H₂⁺ at a bond length of 1 in a spheroidal cavity, lowest σu state: bounding the mean of (2z² − x² − y²)/2 from both sides by a moment bootstrap

An electron moves around two fixed nuclei on the z axis: A, of charge 1, at z = −0.5, and B, of charge 1, at z = 0.5. Its distances are a from A and b from B. A hard wall confines it to a + b ≤ 1.5. E is the lowest level with angular momentum 0 about the z axis that is odd in z. In atomic units, without the constant Coulomb energy between A and B,
  H = −∇²/2 + V, with V = −1/a − 1/b.
Take it as known from a trial state that E ≤ 18.0152. The trial state's other means are not bounds, however. The task is to bound the mean of (2z² − x² − y²)/2 in the exact state, without a basis set.

Use the prolate spheroidal coordinates λ = a + b and μ = a − b, and let p = λ² − μ², so that 1 ≤ λ ≤ 3/2, −1 ≤ μ ≤ 1 and V = −4λ/p. The lowest state is unique and has no nodes beyond those that its symmetry forces, so it is χ times a function of λ and μ that is even in μ, where χ = z. As ∇²χ = 0, ∇²(χf) = χΔf, where Δf = ∇²f + 2∇χ·∇f/χ. Then
  |∇λ|² = 4(λ² − 1)/p, |∇μ|² = 4(1 − μ²)/p, ∇λ·∇μ = 0, Δλ = 16λ/p − 8/(λp), Δμ = 8/(μp) − 16μ/p.
The quantity to bound is the mean of O = 1/8 − λ²/8 − μ²/8 + 3λ²μ²/8. In the trial state, which comes from a large variational calculation, this mean is about 0.103 (computed).

Let ψ be the lowest state, ⟨X⟩ the mean of X with weight |ψ|², and g = ∇ ln(ψ/χ). For any function f, ⟨f(H − E)⟩ = 0, which after integrating by parts reads
  ⟨f|g|²/2 + f(V − E) − Δf/4⟩ = 0.
For any vector field Y, integrating by parts gives
  ⟨Y·g + div Y/2⟩ = 0,
where div includes the weight |χ|², so that div(h∇v) = ∇h·∇v + hΔv. Here Y and ∇f must stay bounded near the charges, have no jumps, and grow at most like a power, so that no boundary term is left. The bootstrap keeps a few of these identities, forgets that they come from a wave function, and allows any probability distribution of the configuration and of g that satisfies them. The bound is the most extreme mean of any allowed distribution. An identity that this distribution already satisfies can't improve it alone. One that it violates may not either, if other distributions tie with it. To prove a bound, add the identities with multipliers, so that f and Y become sums. Completing the square in g gives
  ⟨f(V − E) − Δf/4 + div Y/2 − |Y|²/(2f)⟩ ≤ 0, provided that f ≥ 0.
As f ≥ 0, this stays true with E raised to 18.0152. Call the function in these brackets U. Then if O + U ≥ C everywhere, ⟨O⟩ ≥ C, and if O − U ≤ C everywhere, ⟨O⟩ ≤ C. “Proved” means that this was verified rigorously for all configurations by Bernstein subdivision. Proved bounds are rounded outwards. Limits are for ε → 0⁺, and a vanishing probability can still add to a mean that is large there. The distributions are rounded, so they meet even the kept identities only to within about 3% of their terms.

Each round scans a list of 26 simple identities for single additions, taking each f with its matching Y. It also looks for groups, by adding all the identities up to some degree and, if they gain, dropping the least useful in turn. It sets aside additions that gain too little, are numerically doubtful, or would bring more than 6 new identities or 14 in all. Of the rest it keeps the one with the largest estimate of ln(old gap/new gap)/(n + 1), even if another has a better bound. Here n is the number of identities added, and the gap is to the trial state's mean of O. Any other additions shown are picked afterwards, and only if their bounds are worse and don't nearly tie.

First the lower bound. Start with (1) and (2):
  (1) f = 1: ⟨|g|²⟩/2 − 4⟨λ/p⟩ − E = 0.
  (2) Y = ∇λ: ⟨∇λ·g⟩ + 8⟨λ/p⟩ − 4⟨1/(λp)⟩ = 0.
These alone give nothing beyond the range of O itself (computed).

Round 1. Some of the candidate identities:
  (3) f = λ: ⟨λ|g|²⟩/2 + 2⟨1/(λp)⟩ − 4⟨λ/p⟩ − 4⟨λ²/p⟩ − E⟨λ⟩ = 0.
  (4) f = μ²: ⟨μ²|g|²⟩/2 − 6⟨1/p⟩ + 10⟨μ²/p⟩ − 4⟨λμ²/p⟩ − E⟨μ²⟩ = 0.
  (5) Y = μ²∇λ: ⟨μ²∇λ·g⟩ + 8⟨λμ²/p⟩ − 4⟨μ²/(λp)⟩ = 0.
  (6) Y = λμ∇μ: ⟨λμ∇μ·g⟩ + 6⟨λ/p⟩ − 10⟨λμ²/p⟩ = 0.
  (7) f = λ²: ⟨λ²|g|²⟩/2 + 6⟨1/p⟩ − 10⟨λ²/p⟩ − 4⟨λ³/p⟩ − E⟨λ²⟩ = 0.
  (8) Y = μ∇μ: ⟨μ∇μ·g⟩ + 6⟨1/p⟩ − 10⟨μ²/p⟩ = 0.
Adding identities to those kept so far would give (computed):
  (3), (4), (5), (6) and (7): ⟨O⟩ ≥ 0.002
  (5): no gain (meaning under about 1% of what is left to gain)
  (8): no gain
Keep (3), (4), (5), (6) and (7). Leaving one of them out would give, for example (computed):
  (3), (4), (5) and (7) alone: ⟨O⟩ ≥ −0.092
  (3), (4), (5) and (6) alone: ⟨O⟩ ≥ −0.044
With f = −0.084 + 0.148λ − 0.06λ² + 0.005μ² and Y = (0.01 + 0.05μ²)∇λ + 0.034λμ∇μ, ⟨O⟩ ≥ 0 is proved.
One more round was tried, but did not end in a better proved bound.

Now the upper bound. Start with (1) and (2).
These alone give nothing beyond the range of O itself (computed).

Round 1. Some of the candidate identities:
  (9) Y = λ³∇λ: ⟨λ³∇λ·g⟩ + 14⟨λ⁴/p⟩ − 10⟨λ²/p⟩ = 0.
  (10) f = λ³: ⟨λ³|g|²⟩/2 + 12⟨λ/p⟩ − 18⟨λ³/p⟩ − 4⟨λ⁴/p⟩ − E⟨λ³⟩ = 0.
Adding identities to those kept so far would give (computed):
  (6): ⟨O⟩ ≤ 0.51
  (5): no gain
  (9) and (10): ⟨O⟩ ≤ 0.39
Keep (9) and (10). Leaving one of them out would give, for example (computed):
  (9) alone: no gain
  (10) alone: ⟨O⟩ ≤ 0.43
With f = 0.029 − 0.0084λ³ and Y = (0.028 − 0.008λ³)∇λ, ⟨O⟩ ≤ 0.41 is proved.

Round 2. Some of the candidate identities:
  (11) Y = λ∇λ: ⟨λ∇λ·g⟩ + 10⟨λ²/p⟩ − 6⟨1/p⟩ = 0.
  (12) Y = λ²∇λ: ⟨λ²∇λ·g⟩ + 12⟨λ³/p⟩ − 8⟨λ/p⟩ = 0.
Adding identities to those kept so far would give (computed):
  (11): ⟨O⟩ ≤ 0.372
  (7) and (12): ⟨O⟩ ≤ 0.263
  (3) and (11): ⟨O⟩ ≤ 0.270
Keep (7) and (12). Leaving one of them out would give, for example (computed):
  (7) alone: ⟨O⟩ ≤ 0.315
  (12) alone: ⟨O⟩ ≤ 0.372
With f = −0.1 + 0.24λ² − 0.13λ³ and Y = (−0.152 + 0.5λ² − 0.286λ³)∇λ, ⟨O⟩ ≤ 0.271 is proved.
One more round was tried, but did not end in a better proved bound.

Together, 0 ≤ ⟨O⟩ ≤ 0.271.